Ising model on the fcc lattice, with J₁, J₂, J₃, J₅, J₆ and J₇

The infinite fcc lattice consists of the integer points (x, y, z) with x + y + z even, with metric R² = x² + y² + z². Each site has a spin σ = ±1, and H = Σ J σᵢσⱼ, counting each pair once, with couplings labelled by symmetry class.

class | R² | example | pairs per site
1 | 2 | (0,0,0) to (1,1,0) | 6
2 | 4 | (0,0,0) to (2,0,0) | 3
3 | 6 | (0,0,0) to (2,1,1) | 12
5 | 10 | (0,0,0) to (3,1,0) | 12
6 | 12 | (0,0,0) to (2,2,2) | 4
7 | 14 | (0,0,0) to (3,2,1) | 24

Bound the ground-state energy per site, E₀, for (J₁, J₂, J₃, J₅, J₆, J₇) = (−3, 1, −1, 1, 1, −1), (4, 1, −1, 1, 1, −1) and (−3, 1, 2, 1, 1, 1).

With spatial averages C = ⟨σᵢσⱼ⟩, the energy per site is E = 6J₁C₁ + 3J₂C₂ + 12J₃C₃ + 12J₅C₅ + 4J₆C₆ + 24J₇C₇. An inequality that holds in every state of a small cluster can be averaged over all the cluster's symmetry images. That makes it a linear constraint on these moments in any configuration, periodic or not. Below, a, b, c, … are the values on a cluster's sites, in order, and brackets give the classes of their pairs. Each step adds a constraint that the last optimum violates, and minimizes E again. The steps were picked from a wider search, with the final certificate known.

For (−3, 1, −1, 1, 1, −1), E = −18C₁ + 3C₂ − 12C₃ + 12C₅ + 4C₆ − 24C₇. Term by term, E ≥ −73 at the moments (C₁, C₂, C₃, C₅, C₆, C₇) = (1, −1, 1, −1, −1, 1).
On the triangle a (0,0,0), b (3,1,0), c (0,−1,1) [ac in class 1; ab in 5; bc in 7], ⟨(a+b−c)²⟩ = 3 − 2C₁ + 2C₅ − 2C₇ ≥ 1, as the sum is odd, so L₁ = 1 − C₁ + C₅ − C₇ ≥ 0. It was −2 at the last optimum; now linear programming gives E ≥ −49 at (1, −1, 1, 1, −1, 1).
On the triangle a (0,0,0), b (1,3,0), c (3,1,2) [ab in 5; bc in 6; ac in 7], (b+c−a)² ≥ 1 gives L₂ = 1 − C₅ + C₆ − C₇ ≥ 0. It was −2; now E ≥ −41 at (1, −1, 1, 1, 1, 1).
On (0,0,0), (3,1,0), (0,2,0) [ac in 2; ab, bc in 5], (a−b+c)² ≥ 1 gives L₃ = 1 + C₂ − 2C₅ ≥ 0. It was −2; now E ≥ −39 at (0, −1, 1, 0, 0, 1).
On (2,0,0), (1,1,0), (0,−1,1) [ab in 1; ac, bc in 3], (a+b−c)² ≥ 1 gives L₄ = 1 + C₁ − 2C₃ ≥ 0. It was −1; now E ≥ −37 at (1, −1, 1, 0, −1, 0).
On (0,0,0), (3,2,1), (1,1,2) [ac, bc in 3; ab in 7], (a+b−c)² ≥ 1 gives L₅ = 1 − 2C₃ + C₇ ≥ 0. It was −1; now E ≥ −35 at (1, 1, 1, 1, 1, 1).
The certificate is E + 35 = 22L₁ + 4L₂ + 3L₃ + 4L₄ + 2L₅, in which no term is negative. From above, a search of periodic cells suggests σ = +1 everywhere. Per cell 0 of 6, 0 of 3, 0 of 12, 0 of 12, 0 of 4 and 0 of 24 pairs are antiparallel, which matches the optimum, so E₀ = −35.
Relative to the ordering energy (a uniformly random configuration’s energy minus this one’s), 35, the gap went 109%, 40%, 17%, 11%, 5.7%, 0, and dropping one constraint reopens it to 109% (L₁), 23% (L₂), 17% (L₃), 11% (L₄) or 5.7% (L₅). For general couplings the multipliers are 6J₂ + 12J₅ + 4J₆ on L₁, 4J₆ on L₂, 3J₂ on L₃, 6J₁ + 6J₂ + 12J₅ + 4J₆ on L₄, 6J₂ + 12J₅ + 8J₆ + 24J₇ on L₅ and −12J₁ − 24J₂ − 12J₃ − 48J₅ − 24J₆ − 48J₇ on (1 − C₃). Varying J₂ alone, the proof holds for 2/3 ≤ J₂ ≤ 1.

For (4, 1, −1, 1, 1, −1), E = 24C₁ + 3C₂ − 12C₃ + 12C₅ + 4C₆ − 24C₇. With L₁ to L₅, E ≥ −67 at (−1, −1, 0, −1, −1, 1).
On (0,1,−1), (0,0,0), (3,2,1) [ab in 1; ac, bc in 7], (a+b−c)² ≥ 1 gives L₆ = 1 + C₁ − 2C₇ ≥ 0. It was −2; now E ≥ −43 at (−1, −1, 0, −1, −1, 0).
On (0,0,0), (3,1,0), (0,1,1) [ac in 1; ab, bc in 5], (a+b+c)² ≥ 1 gives L₇ = 1 + C₁ + 2C₅ ≥ 0. It was −2; now E ≥ −31 at (−1, −1, 0, 0, −1, 0).
On (0,0,0), (1,1,0), (1,0,1) [all pairs in class 1], (a+b+c)² ≥ 1 gives L₈ = 1 + 3C₁ ≥ 0. It was −2, but (−1/3, −1, 1/3, −1/3, −1, 1/3) still reaches −31.
On (0,0,0), (2,0,0), (1,2,1) [ab in 2; ac, bc in 3], (a+b−c)² ≥ 1 gives L₉ = 1 + C₂ − 2C₃ ≥ 0. It was −2/3; now E ≥ −29 at (−1/3, −1/3, 1/3, −1/3, −1, 1/3).
On a (1,0,−1), b (0,0,0), c (2,0,0), d (1,3,0), e (1,0,1) [ab, ac, be, ce in 1; ae, bc in 2; ad, bd, cd, de in 5], ⟨(a+b+c+d+e)²⟩ = 5 + 8C₁ + 4C₂ + 8C₅ ≥ 1, so L₁₀ = 1 + 2C₁ + C₂ + 2C₅ ≥ 0. It was −2/3; now E ≥ −28 at (0, 0, 1/2, −1/2, −1, 1/2).
On (0,0,0), (1,1,0), (2,2,2) [ab in 1; bc in 3; ac in 6], (a−b+c)² ≥ 1 gives L₁₁ = 1 − C₁ − C₃ + C₆ ≥ 0. It was −1/2; now E ≥ −27 at (−1/3, 1/3, 1/3, −1/3, −1, 1/3).
The certificate is E + 27 = 5L₄ + 12L₆ + 3L₇ + 3L₁₀ + 2L₁₁ + 2(1 + C₆). Take σ = −1 only where 2x + z ≡ 0, 1 mod 4 (4-site cell, chalcopyrite-like order). Per cell 16 of 24, 4 of 12, 16 of 48, 32 of 48, 16 of 16 and 32 of 96 pairs are antiparallel, which matches the optimum, so E₀ = −27.
Relative to the ordering energy, 27, the gap went 148%, 59%, 15%, 15%, 7.4%, 3.7%, 0, and dropping one constraint reopens it to 9.9% (L₄), 49% (L₆), 7.4% (L₇), 7.4% (L₁₀) or 3.7% (L₁₁). As C₅ = −1/3 − (1/6)L₄ + (1/2)L₇ + (1/3)L₁₁ − (1/3)(1 + C₆), any configuration within ε of E₀ has −1/3 − (1/6)ε ≤ C₅ ≤ −1/3 + (1/6)ε.

For (−3, 1, 2, 1, 1, 1), E = −18C₁ + 3C₂ + 24C₃ + 12C₅ + 4C₆ + 24C₇. With L₁ to L₁₁, E ≥ −85 at (1, −1, −1, −1, −1, −1).
On (0,0,0), (1,1,0), (−1,0,1) [ab, ac in 1; bc in 3], (b+c−a)² ≥ 1 gives L₁₂ = 1 − 2C₁ + C₃ ≥ 0. It was −2; now E ≥ −58 at (0, 0, −1, −1/2, −1, −1).
On (1,3,0), (3,0,1), (0,1,3) [all pairs in class 7], (a+b+c)² ≥ 1 gives L₁₃ = 1 + 3C₇ ≥ 0. It was −2; now E ≥ −42 at (0, 0, −1, −1/2, −1, −1/3).
On (1,2,−1), (0,0,0), (2,1,1) [all pairs in class 3], (a+b+c)² ≥ 1 gives L₁₄ = 1 + 3C₃ ≥ 0. It was −2; now E ≥ −35 at (1/3, −1/3, −1/3, −2/3, −1, −1/3).
On (0,0,0), (1,3,0), (3,0,1) [ab, ac in 5; bc in 7], (a+b+c)² ≥ 1 gives L₁₅ = 1 + 2C₅ + C₇ ≥ 0. It was −2/3; now E ≥ −33 at (1/3, −1, −1/3, −1/3, −1, −1/3).
On the sites of L₂, (a+b+c)² ≥ 1 gives L₁₆ = 1 + C₅ + C₆ + C₇ ≥ 0. It was −2/3; now E ≥ −91/3 at (1/3, −1, −1/3, −1/3, −1/3, −1/3).
On (0,0,0), (0,2,0), (3,1,2) [ab in 2; ac, bc in 7], (a+b+c)² ≥ 1 gives L₁₇ = 1 + C₂ + 2C₇ ≥ 0. It was −2/3; now E ≥ −85/3 at (1/3, −1/3, −1/3, −1/3, −1/3, −1/3).
On a (2,1,−1), b (0,0,0), c (1,1,0), d (0,2,0), e (2,1,1) [ac, bc, cd, ce in 1; ae, bd in 2; ab, ad, be, de in 3], ⟨(a+b−c+d+e)²⟩ = 5 − 8C₁ + 4C₂ + 8C₃ ≥ 1, so L₁₈ = 1 − 2C₁ + C₂ + 2C₃ ≥ 0. It was −2/3; now E ≥ −79/3 at (1/3, 1/3, −1/3, −1/3, −1/3, −1/3).
On a (1,0,−1), b (0,1,−1), c (1,−1,0), d (0,0,0), e (−1,1,0), f (2,2,0), g (0,−1,1), k (−1,0,1), l (2,0,2), m (0,2,2) [ab, ac, ad, bd, be, cd, cg, de, dg, dk, ek, gk in 1; ae, af, ag, bc, bf, bk, ck, cl, eg, em, gl, km in 3; ak, bg, ce, df, dl, dm, fl, fm, lm in a further class 4, with R² = 8; al, bm, cf, ef, gm, kl in 5; am, bl, cm, el, fg, fk in 7], ⟨(a+b+c−2d+e+f+g+k+l+m)²⟩ = 13 − 12C₁ + 24C₃ + 12C₅ + 12C₇ ≥ 1, so L₁₉ = 1 − C₁ + 2C₃ + C₅ + C₇ ≥ 0. It was −2/3; now E ≥ −21 at (5/9, −1/9, 1/9, −1/3, −1/3, −1/3).
The certificate is E + 21 = 2L₁₂ + 4L₁₃ + 4L₁₆ + 3L₁₈ + 8L₁₉. Take σ = −1 only where z ≡ 0, 1 mod 4 (4-site cell). Per cell 8 of 24, 4 of 12, 32 of 48, 16 of 48, 16 of 16 and 64 of 96 pairs are antiparallel, and the moments are (1/3, 1/3, −1/3, 1/3, −1, −1/3), so E₀ = −21.
Relative to the ordering energy, 21, the gap went 305%, 176%, 100%, 67%, 57%, 44%, 35%, 25%, 0, and dropping one constraint reopens it to 29% (L₁₃), 4.8% (L₁₆), 9.5% (L₁₈) or 25% (L₁₉). Dropping just L₁₂ costs nothing. The simpler choice of σ = −1 only where y ≡ 0 mod 2 (2-site cell, L1₀ order) has moments (−1/3, 1, −1/3, −1/3, 1, −1/3), so the certificate's nonzero terms are L₁₂ = 4/3, L₁₆ = 4/3 and L₁₈ = 2, and it lies 2·(4/3) + 4·(4/3) + 3·2 = 14 above the lower bound.

The searches whose results were kept took 0.06 s, with candidate clusters and inequalities already listed.